Stacking of close-packed layers, with J₁, J₂, J₄ and K

An infinite stack of close-packed layers has each layer in position A, B or C, unlike the one below. Let σᵢ = +1 if the step to layer i is A→B, B→C or C→A, and −1 otherwise. The energy is the sum over i of w = −J₁σᵢ₋₁σᵢ − J₂σᵢ₋₂σᵢ − J₄σᵢ₋₄σᵢ − Kσᵢ₋₄σᵢ₋₃σᵢ₋₁σᵢ. Bound the least energy per layer, E₀, over all sequences, for (J₁, J₂, J₄, K) = (−3, −1, −3, −2), (−3, 2, 2, −4) and (−2, −1, −1, −2).

Call a layer h if its two neighbours have the same position, and c otherwise. Then σ changes sign exactly at the h layers, so the letters fix every term. A sequence is a walk v → v′ on 8 states, the last three symbols, and w(x) is the cost of appending x. For any function u, u(v′) − u(v) telescopes, so E₀ ≥ min [w + u(v′) − u(v)] over all steps. Any cycle's mean cost is an upper bound, and the best u reaches the minimum mean cycle.

For (−3, −1, −3, −2), no step is cheaper than appending h to ccc, so E₀ ≥ −3 − 1 − 3 − 2 = −9. Howard's policy iteration chooses one step p from each state, at first the cheapest. It keeps the best cycle, reroutes the states that miss it, and solves u(v) = w − (cycle mean) + u(v′) along p. The next round takes the steps of least w + u(v′). The table gives each round's p, after rerouting, and its u.

v | w(c) | w(h) | p₁ | u₁
ccc | 9 | −9 | h | −1
cch | 1 | −1 | h | 7/2
chc | 3 | −3 | h | 3
chh | 7 | −7 | h | 0
hcc | −1 | 1 | c | 5/2
hch | 3 | −3 | h | 3/2
hhc | 5 | −5 | h | 1
hhh | −3 | 3 | c | 5/2

Round 1: repeating (hchh) = 8H gives E₀ ≤ −9/2. Take u = u₁. Then no excess Δ = w + u(v′) − u(v) + 9/2 is negative:

v | u | Δ(c) | Δ(h)
ccc | −1 | 27/2 | 0
cch | 7/2 | 5 | 0
chc | 3 | 7 | 0
chh | 0 | 25/2 | 0
hcc | 5/2 | 0 | 13/2
hch | 3/2 | 9 | 0
hhc | 1 | 11 | 0
hhh | 5/2 | 0 | 15/2

Δ vanishes along hhh → hhc → hch → chh → hhh, which repeats (chhh), the polytype 8H with layers ABCBCBAB, so E₀ = (J₁ + 2J₄)/2 = −9/2. No other cycle ties. A cheapest fault, …(chhh) h (chhh)…, pays 15/2 on hhh → hhh. Now vary J₂ alone. As E₀ is concave, certificates at the crossings and limits (not shown) prove the whole table.

a ground state | E₀ | range
(ch) = 4H | 1 + J₂ | J₂ ≤ −11/2
(chhh) = 8H | −9/2 | −11/2 ≤ J₂ ≤ 9/2
(ccchhh) = 12H | (−9 − J₂)/3 | 9/2 ≤ J₂ ≤ 15/2
(h) = 2H | 2 − J₂ | J₂ ≥ 15/2

For (−3, 2, 2, −4), no step is cheaper than appending h to cch, so E₀ ≥ −3 − 2 − 2 − 4 = −11.

v | w(c) | w(h) | p₁ | u₁ | p₂ | u₂
ccc | 3 | −3 | h | 16 | h | 10
cch | 11 | −11 | c | 15 | h | 9
chc | 7 | −7 | h | 0 | h | 0
chh | 7 | −7 | h | 16 | h | 16
hcc | −1 | 1 | c | 19 | c | 13
hch | −1 | 1 | c | 3 | c | 3
hhc | −5 | 5 | h | 12 | h | 12
hhh | 3 | −3 | c | 19 | c | 19

Gaps are relative to the full range of the energy per layer, from the minimum to the maximum mean cycle, 31/3.
Round 1: repeating (hc) = 4H gives E₀ ≤ −4. The worst step, cch → chh, gives E₀ ≥ −11 + 16 − 15 = −10, a gap of 58%.
Round 2: repeating (hc) = 4H gives E₀ ≤ −4. Take u = u₂. Then no excess Δ = w + u(v′) − u(v) + 4 is negative:

v | u | Δ(c) | Δ(h)
ccc | 10 | 7 | 0
cch | 9 | 6 | 0
chc | 0 | 24 | 0
chh | 16 | 7 | 0
hcc | 13 | 0 | 1
hch | 3 | 0 | 18
hhc | 12 | 0 | 0
hhh | 19 | 0 | 1

Δ vanishes along hch → chc → hch, which repeats (ch), the polytype 4H with layers ABCB, so E₀ = J₂ − J₄ + K = −4. The only other such cycle, (ccchhh) = 12H, shares no state with it, so there is no residual entropy. Now vary J₄ alone.

a ground state | E₀ | range
(chhh) = 8H | (2J₄ − 3)/2 | J₄ ≤ −19/4
(ccchhh) = 12H | (J₄ − 14)/3 | −19/4 ≤ J₄ ≤ 2
(ch) = 4H | −2 − J₄ | J₄ ≥ 2

For (−2, −1, −1, −2), no step is cheaper than appending h to ccc, so E₀ ≥ −2 − 1 − 1 − 2 = −6.

v | w(c) | w(h) | p₁ | u₁
ccc | 6 | −6 | h | −4
cch | 2 | −2 | h | 0
chc | 4 | −4 | h | 0
chh | 4 | −4 | h | 0
hcc | 0 | 0 | c | −2
hch | 0 | 0 | c | 2
hhc | 2 | −2 | h | 2
hhh | −2 | 2 | c | 2

Round 1: repeating (hc) = 4H gives E₀ ≤ −2. Take u = u₁. Then no excess Δ = w + u(v′) − u(v) + 2 is negative:

v | u | Δ(c) | Δ(h)
ccc | −4 | 8 | 0
cch | 0 | 4 | 0
chc | 0 | 4 | 0
chh | 0 | 8 | 0
hcc | −2 | 0 | 4
hch | 2 | 0 | 0
hhc | 2 | 0 | 0
hhh | 2 | 0 | 4

Δ vanishes along hch → chc → hch, which repeats (ch), the polytype 4H with layers ABCB, so E₀ = J₂ − J₄ + K = −2. Other cycles, such as (chhh) = 8H and (ccchhh) = 12H, have no excess either. In all, 10 steps on 8 states lie on such cycles. The largest eigenvalue of their adjacency matrix is the root 1.3123 of x⁸ − x⁶ − x⁴ − x² + 1, whose logarithm, 0.272, is the residual entropy per layer. Now vary J₂ alone.

a ground state | E₀ | range
(ch) = 4H | J₂ − 1 | J₂ ≤ −1
(ccchhh) = 12H | (−7 − J₂)/3 | −1 ≤ J₂ ≤ 5
(h) = 2H | 1 − J₂ | J₂ ≥ 5